A particle on a graph of six sites and ten bonds with four leads

A particle hops with amplitude −1 along the bonds 1–2, 1–3, 1–4, 2–4, 2–5, 2–6, 3–4, 3–5, 3–6, 4–6, and along semi-infinite chains: one at site 1, two at site 4 and one at site 6. The graph's sites have energies ε, and the chains' sites 0. Is the bottom of the spectrum, E₀, a bound state below the band edge −2?
  (a) ε = (2, 1, 2, 1, 1, 1)
  (b) ε = (1, 0, 0, 1, 1, 1)
  (c) ε = (0, 0, 0, 1, 1, 1)
  (d) ε = (0, 0, 1, 1, 0, 1)

Bounds are rounded outwards (lower ones down, upper ones up). Percentages come from the rounded numbers as printed.

(a) No hopping is positive, so for any positive ψ, H minus the ratios Hψ/ψ is a sum of squares. The least ratio is therefore a lower bound, even if ψ is not normalizable. Let ψ change by a factor x with each step out along a chain, where the ratio is then −x − 1/x. With x = 1/2 and ψ = (11, 14, 11, 19, 7, 14), Hψ on the graph is
  22 − 14 − 11 − 19 − 11/2 = −55/2, 14 − 11 − 19 − 7 − 14 = −37, 22 − 11 − 19 − 7 − 14 = −29, 19 − 11 − 14 − 11 − 14 − 19 = −50, 7 − 14 − 11 = −18, 14 − 14 − 11 − 19 − 7 = −37
The least ratio is −37/14 there and −5/2 outside, so E₀ ≥ −37/14 ≥ −2.6429.

For an upper bound, take x = 1/2 and ψ = (3, 4, 3, 5, 2, 4). A chain at site i has the amplitudes ψᵢx, ψᵢx², …, which add ψᵢ²x²/(1 − x²) to the squared norm and −2ψᵢ²x/(1 − x²) to the energy. Over the chains Σψᵢ² = 75, so ⟨H⟩ = [−2(12 + 9 + 15 + 20 + 8 + 16 + 15 + 6 + 12 + 20) + 18 + 16 + 18 + 25 + 4 + 16 − 75·(4/3)]/[79 + 75·(1/3)] = −269/104 ≤ −2.5865. As that is below −2, the particle binds.

Hence −2.6429 ≤ E₀ ≤ −2.5865, a gap of 9.6% of the trial state's binding energy (2.5865 − 2 = 0.5865). Numerically (uncertified) E₀ ≈ −2.5909, so the lower bound has 92% of the slack.

(b) With x = 4/11 and ψ = (16, 20, 20, 21, 10, 16), Hψ is
  16 − 20 − 20 − 21 − 64/11 = −559/11, −16 − 21 − 10 − 16 = −63, −16 − 21 − 10 − 16 = −63, 21 − 16 − 20 − 20 − 16 − 168/11 = −729/11, 10 − 20 − 20 = −30, 16 − 20 − 20 − 21 − 64/11 = −559/11
The least ratio is −559/176 there and −137/44 outside, so E₀ ≥ −559/176 ≥ −3.1762.

For an upper bound, take x = 1/3 and ψ = (7, 9, 9, 9, 4, 7). Over the chains Σψᵢ² = 260, so ⟨H⟩ = [−2(63 + 63 + 63 + 81 + 36 + 63 + 81 + 36 + 63 + 63) + 49 + 81 + 16 + 49 − 260·(3/4)]/[357 + 260·(1/8)] = −2448/779 ≤ −3.1424. As that is below −2, the particle binds.

Hence −3.1762 ≤ E₀ ≤ −3.1424, a gap of 3.0% of the trial state's binding energy (3.1424 − 2 = 1.1424). Numerically E₀ ≈ −3.1471, so the lower bound has 86% of the slack.

(c) With x = 1/3 and ψ = (22, 21, 21, 22, 10, 16), Hψ is
  −21 − 21 − 22 − 22/3 = −214/3, −22 − 22 − 10 − 16 = −70, −22 − 22 − 10 − 16 = −70, 22 − 22 − 21 − 21 − 16 − 44/3 = −218/3, 10 − 21 − 21 = −32, 16 − 21 − 21 − 22 − 16/3 = −160/3
The least ratio is −10/3 there and −10/3 outside, so E₀ ≥ −10/3 ≥ −3.3334.

For an upper bound, take x = 1/3 and ψ = (4, 4, 4, 4, 2, 3). Over the chains Σψᵢ² = 57, so ⟨H⟩ = [−2(16 + 16 + 16 + 16 + 8 + 12 + 16 + 8 + 12 + 12) + 16 + 4 + 9 − 57·(3/4)]/[77 + 57·(1/8)] = −2222/673 ≤ −3.3016. As that is below −2, the particle binds.

Hence −3.3334 ≤ E₀ ≤ −3.3016, a gap of 2.4% of the trial state's binding energy (3.3016 − 2 = 1.3016). Numerically E₀ ≈ −3.3040, so the lower bound has 92% of the slack.

(d) With x = 4/11 and ψ = (28, 29, 23, 29, 16, 21), Hψ is
  −29 − 23 − 29 − 112/11 = −1003/11, −28 − 29 − 16 − 21 = −94, 23 − 28 − 29 − 16 − 21 = −71, 29 − 28 − 29 − 23 − 21 − 232/11 = −1024/11, −29 − 23 = −52, 21 − 29 − 23 − 29 − 84/11 = −744/11
The least ratio is −1003/308 there and −137/44 outside, so E₀ ≥ −1003/308 ≥ −3.2565.

For an upper bound, take x = 1/3 and ψ = (4, 4, 3, 4, 2, 3). Over the chains Σψᵢ² = 57, so ⟨H⟩ = [−2(16 + 12 + 16 + 16 + 8 + 12 + 12 + 6 + 9 + 12) + 9 + 16 + 9 − 57·(3/4)]/[70 + 57·(1/8)] = −1974/617 ≤ −3.1993. As that is below −2, the particle binds.

Hence −3.2565 ≤ E₀ ≤ −3.1993, a gap of 4.8% of the trial state's binding energy (3.1993 − 2 = 1.1993). Numerically E₀ ≈ −3.2038, so the lower bound has 92% of the slack.